The vorticity at which a superconducting ring nucleates in a uniform field

The linearized Ginzburg–Landau operator H = (−i∇ − A)² + 4r² acts on the continuum ring 1/2 < r < 1, with ∂ψ/∂r = 0 at r = 1/2 and ∂ψ/∂r = −½ψ at r = 1. The field is B = 10, in the hole too, so A_φ = 5r. Which angular factor e^(imφ) has the lowest level E, and what is E?

Bounds are rounded outwards (lower ones down, upper ones up). Gaps come from the printed numbers.

The enclosed flux is Φ = 5r² quanta, and sector m has the potential (m − Φ)²/r² + 4r². Since 1.25 ≤ Φ ≤ 5, any m < 1 or m > 5 has a higher potential everywhere than the nearer of those two, and can't be lowest. Put r = 1/2 + ½x and call the radial function f(x). For f > 0 obeying the boundary conditions, a sector's lowest level lies within the range of Hf/f (Barta). When its numerator and denominator are expanded in x^j(1 − x)^(n − j), with n the larger degree, Hf/f is a weighted mean of the ratios of their coefficients. Numerical solutions suggest separating the sectors at 6.12.

m = 3: Hf = [−(16 + 32x + 16x²)f″ − (16 + 16x)f′ + (53 − 124x + 54x² + 116x³ + 29x⁴)f]/(4 + 8x + 4x²), with f′(1) = −(1/4)f(1) and f′(0) = 0.
  f = 13 + 12x² − 32x³ + 28x⁴ − 11x⁵ + 2x⁶, f′ = 24x − 96x² + 112x³ − 55x⁴ + 12x⁵,
  Hf/f = (305 + 308x + 2874x² − 6092x³ + 6269x⁴ − 2103x⁵ − 1534x⁶ + 1478x⁷ − 356x⁸ − 87x⁹ + 58x¹⁰)/(52 + 104x + 100x² − 32x³ − 96x⁴ + 52x⁵ + 32x⁶ − 28x⁷ + 8x⁸).
The ratios are 305/52 ≈ 5.87, 3358/624 ≈ 5.38, 19371/3376 ≈ 5.74, 64588/10752 ≈ 6.01, 134019/22136 ≈ 6.05, 184191/30612 ≈ 6.02, 172804/28756 ≈ 6.01, 109888/18156 ≈ 6.05, 45232/7408 ≈ 6.11, 10768/1776 ≈ 6.06, 1120/192 ≈ 5.83, all below 6.12.

m = 1: Hf = [−(16 + 32x + 16x²)f″ − (16 + 16x)f′ + (5 + 36x + 134x² + 116x³ + 29x⁴)f]/(4 + 8x + 4x²).
  f = 7 − 8x² + 5x³, f′ = −16x + 15x²,
  Hf/f = (291 + 540x + 210x² − 171x³ − 689x⁴ − 258x⁵ + 348x⁶ + 145x⁷)/(28 + 56x − 4x² − 44x³ + 8x⁴ + 20x⁵).
The ratios are 291/28 ≈ 10.39, 2577/252 ≈ 10.23, 9561/920 ≈ 10.39, 19164/1756 ≈ 10.91, 21712/1892 ≈ 11.48, 12960/1168 ≈ 11.10, 3408/400 ≈ 8.52, 416/64 ≈ 6.50, all above 6.12.

m = 2: Hf = [−(16 + 32x + 16x²)f″ − (16 + 16x)f′ + (13 − 44x + 94x² + 116x³ + 29x⁴)f]/(4 + 8x + 4x²).
  f = 17 − 7x² − 8x³ + 17x⁴ − 9x⁵ + 2x⁶, f′ = −14x − 24x² + 68x³ − 45x⁴ + 12x⁵,
  Hf/f = (445 + 692x + 611x² − 1408x³ + 1576x⁴ − 941x⁵ − 263x⁶ + 806x⁷ − 363x⁸ − 29x⁹ + 58x¹⁰)/(68 + 136x + 40x² − 88x³ − 24x⁴ + 68x⁵ + 4x⁶ − 20x⁷ + 8x⁸).
The ratios are 445/68 ≈ 6.544, 5142/816 ≈ 6.301, 26864/4324 ≈ 6.213, 81792/13288 ≈ 6.155, 160406/26184 ≈ 6.126, 212495/34588 ≈ 6.144, 192804/31120 ≈ 6.196, 118328/18940 ≈ 6.248, 47184/7520 ≈ 6.274, 11072/1776 ≈ 6.234, 1184/192 ≈ 6.167, all above 6.12.

m = 4: Hf = [−(16 + 32x + 16x²)f″ − (16 + 16x)f′ + (125 − 204x + 14x² + 116x³ + 29x⁴)f]/(4 + 8x + 4x²).
  f = 3 + 7x² − 9x³ + 3x⁴, f′ = 14x − 27x² + 12x³,
  Hf/f = (151 − 420x + 2053x² − 2253x³ + 1628x⁴ + 74x⁵ − 799x⁶ + 87x⁷ + 87x⁸)/(12 + 24x + 40x² + 20x³ − 32x⁴ − 12x⁵ + 12x⁶).
The ratios are 151/12 ≈ 12.58, 788/120 ≈ 6.57, 3341/544 ≈ 6.14, 9701/1436 ≈ 6.76, 17028/2348 ≈ 7.25, 18872/2372 ≈ 7.96, 12864/1424 ≈ 9.03, 4544/464 ≈ 9.79, 608/64 ≈ 9.50, all above 6.12.

m = 5: Hf = [−(16 + 32x + 16x²)f″ − (16 + 16x)f′ + (229 − 284x − 26x² + 116x³ + 29x⁴)f]/(4 + 8x + 4x²).
  f = 4 + x² − x³, f′ = 2x − 3x²,
  Hf/f = (884 − 1136x + 301x² + 95x³ + 374x⁴ + 142x⁵ − 87x⁶ − 29x⁷)/(16 + 32x + 20x² + 4x³ − 4x⁴ − 4x⁵).
The ratios are 884/16 ≈ 55.25, 5052/144 ≈ 35.08, 12049/548 ≈ 21.99, 15500/1144 ≈ 13.55, 11984/1412 ≈ 8.49, 6368/1024 ≈ 6.22, 2576/400 ≈ 6.44, 544/64 ≈ 8.50, all above 6.12.

So the ground state has m = 3. Polynomials fitted to flatten Hf/f about the numerical energies, checked exactly, for it and for m = 2, which lies about 0.282 higher:
degree | E ≥ | E ≤ | m = 2 level ≥ | ≤ | E's gap/splitting | seconds
3 | 3.2 | 12.8 | 5.3 | 9.0 | 34 | 0.01
4 | 4.8 | 7.3 | 5.6 | 7.0 | 8.9 | 0.02
6 | 5.87 | 6.03 | 6.222 | 6.237 | 0.57 | 0.02
8 | 5.940 | 5.956 | 6.2280 | 6.2309 | 0.057 | 0.03
11 | 5.94753 | 5.94774 | 6.229372 | 6.229406 | 7.4e-4 | 0.04
15 | 5.94763692 | 5.94763743 | 6.229388940 | 6.229389008 | 1.8e-6 | 0.07

The candidate sectors' lowest levels are about 10.072 (m = 1), 6.2294 (m = 2), 5.9476 (m = 3), 8.532 (m = 4) and 13.342 (m = 5). The commutator bound H ≥ B + 4r² would claim 11, which is false here: it omits a boundary term.

The lowest sector as B is scaled:
factor | m | lower | upper
0.3 | 1 | 3.9269 | 3.9270
0.55 | 1 | 4.5958 | 4.5959
0.85 | 2 | 5.1806 | 5.1807
1 | 3 | 5.9476 | 5.9477
1.1 | 3 | 6.1361 | 6.1362